Is there a gap in a chain of 3 species with biased exchange?

Each site of an infinite chain has the states |0⟩, |1⟩, |2⟩, and H = Σhᵢ, where hᵢ acts on 2 consecutive sites as P₁ + P₂ + (1/4)P₃, with orthogonal projectors on
P₁: |01⟩ − 4|10⟩
P₂: |02⟩ − 2|20⟩
P₃: |22⟩
Bound Δ, the infimum of the positive spectrum over all finite defects and domain walls between zero-energy states.

All bounds are rounded outwards (lower ones down, upper ones up). The percentage width comes from the printed bounds.

The moves conserve the counts N(1) and N(2). Up to period 3, the repeating patterns on which no term acts are 0, 1, 12 and 112.

Upper bounds. H maps a finite defect in such patterns only to other shapes and positions of it, and any positive level among these is at least Δ (z is the Bloch phase per step, tried at ±1). A search of hundreds of defects for low levels gave these examples:
- …000 1 000… only hops, in steps of 1. On it 17H = 17 − 4z − 4z⁻¹. At z = 1 this is 9/17.
- …1212 0 1212… and …2121 0 2121… form a closed class, which travels in steps of 2. On it 85H = [[73,−34−20z⁻¹], [−34−20z,97]]. At z = 1 the lowest level is (85 − 6√85)/85 ≤ 0.3493.
- …000 2 000… only hops, in steps of 1. On it 5H = 5 − 2z − 2z⁻¹. At z = 1 this is 1/5.
- …000 2 211211… reaches more than 1000 shapes. Keeping 3, 10, 40, 200, 1000 of them, always adding the narrowest neighbour (widths up to 3, 5, 7, 9, 11), and minimizing ⟨H²⟩/⟨H⟩, which ignores zero modes, gives Δ ≤ 0.384, 0.207, 0.1672, 0.1610, 0.15960.

On 3 sites, h₁+h₂ splits the strings on which it acts into connected classes:
001 010 100 (and 1 more with this spectrum): [[1,−4,0], [−4,17,−4], [0,−4,16]]/17, eigenvalues 0, 13/17, 21/17
002 020 200: [[1,−2,0], [−2,5,−2], [0,−2,4]]/5, eigenvalues 0, 3/5, 7/5
012 102 120: [[5,−20,0], [−20,97,−34], [0,−34,68]]/85, characteristic polynomial x(85x² − 170x + 69), eigenvalues 0, (85 − 4√85)/85, (85 + 4√85)/85
021 201 210: [[17,−34,0], [−34,73,−20], [0,−20,80]]/85, characteristic polynomial x(85x² − 170x + 81), eigenvalues 0, (85 − 2√85)/85, (85 + 2√85)/85
022 202 220: [[9,−8,0], [−8,20,−8], [0,−8,21]]/20, characteristic polynomial 400x³ − 1000x² + 661x − 93, eigenvalues 0.192, 0.804, 1.50
122 (and 1 more with this spectrum): 1/4
222: 1/2

A short certificate, checked exactly, is M = {h₁,h₂} + ΣᵢΣ_P aᵢ(P) g(P) Pᵢ ≥ 0, where h = Σg(P) P:
projector | g | a₁, a₂ | g − Σa
P₁ | 1 | 2/3, 23/132 | 7/44
P₂ | 1 | 11/20, 16/55 | 7/44
P₃ | 1/4 | 0, 1/11 | 7/44
The anticommutators have total weight 1 at distance 1, as in H², and farther terms commute and have products ≥ 0. So the translates of M add up to at most H² − (7/44)H, and Δ ≥ 7/44. On each class of connected states on which a term acts, M is
001 010 100 (and 1 more with this spectrum): eigenvalues 0, 0.0648, 0.887
002 020 200: [[64,−216,176], [−216,729,−594], [176,−594,484]]/1100, eigenvalues 0 (×2), 1.16
012 102 120: eigenvalues 0, 0.00348, 1.33
021 201 210: eigenvalues 0, 0.0614, 0.757
022 202 220: [[128,−220,88], [−220,450,−295], [88,−295,348]]/550, characteristic polynomial x(12100x² − 20372x + 4623), eigenvalues 0, 0.270, 1.41
122: 1/44
221: 0
222: 13/88

Lower bounds. Let εₘ be the least nonzero level of m consecutive terms with open ends. Terms more than 1 apart commute, so their products are ≥ 0, and ‖h‖ ≤ 1. Squaring the block and adding its translates, as Knabe did, then gives Δ ≥ (mεₘ − 1)/(m − 1). Gosset and Mozgunov's weights j(m + 1 − j) on the terms give (ε₇ − 1/12) at m = 7. More flexibly, a semidefinite program makes Σᵢⱼhᵢhⱼ/(m − |i − j|) − γΣhᵢ/m + Y⊗1 − 1⊗Y ≥ 0 on the block, where Y acts on the excited states of m − 1 terms, within each class of strings that they connect. Over all translates Y cancels and only distant products are missing, so H² ≥ γH and Δ ≥ γ.
m | largest matrix | εₘ ≥ | in the class of | Knabe | Gosset–Mozgunov | unknowns in Y | γ | seconds
2 | 3 | 0.1923 | 022 | none | none | 3 | 0.15909 | 0.02
3 | 6 | 0.1733 | 0022 | none | none | 24 | 0.15909 | 0.06
4 | 10 | 0.1657 | 00022 | none | none | 146 | 0.15909 | 0.1
5 | 20 | 0.1623 | 000022 | none | 0.0212 | 819 | 0.15909 | 0.6
6 | 35 | 0.1607 | 0000022 | none | 0.0555 | – | not run | 0.1
7 | 70 | 0.1599 | 00000022 | 0.0198 | 0.0765 | – | not run | 0.3

What mattered at m = 5. Each version of that inequality is limited by a worst block state (uncertified), whose products at distance 0, 1, … add up to about the best γ, in units of its energy. With Y = 0 it has 3, 11, 19, 25, 42% of its energy on successive terms, whereas Y forces equal shares.
version | % of its energy in the leading parts of h | products by distance | γ
Y = 0 | P₃: 53, P₂: 47 | 0.6062, −0.5255, 0.0001, ≈0, ≈0 | 0.0807
no products beyond distance 1 | P₃: 74, P₂: 26 | 0.445, −0.286 | 0.15909
full | P₃: 74, P₂: 26 | 0.445, −0.286, ≈0, ≈0, ≈0 | 0.15909

So 7/44 ≤ Δ ≤ 0.15960, a width of 0.32% of the upper bound.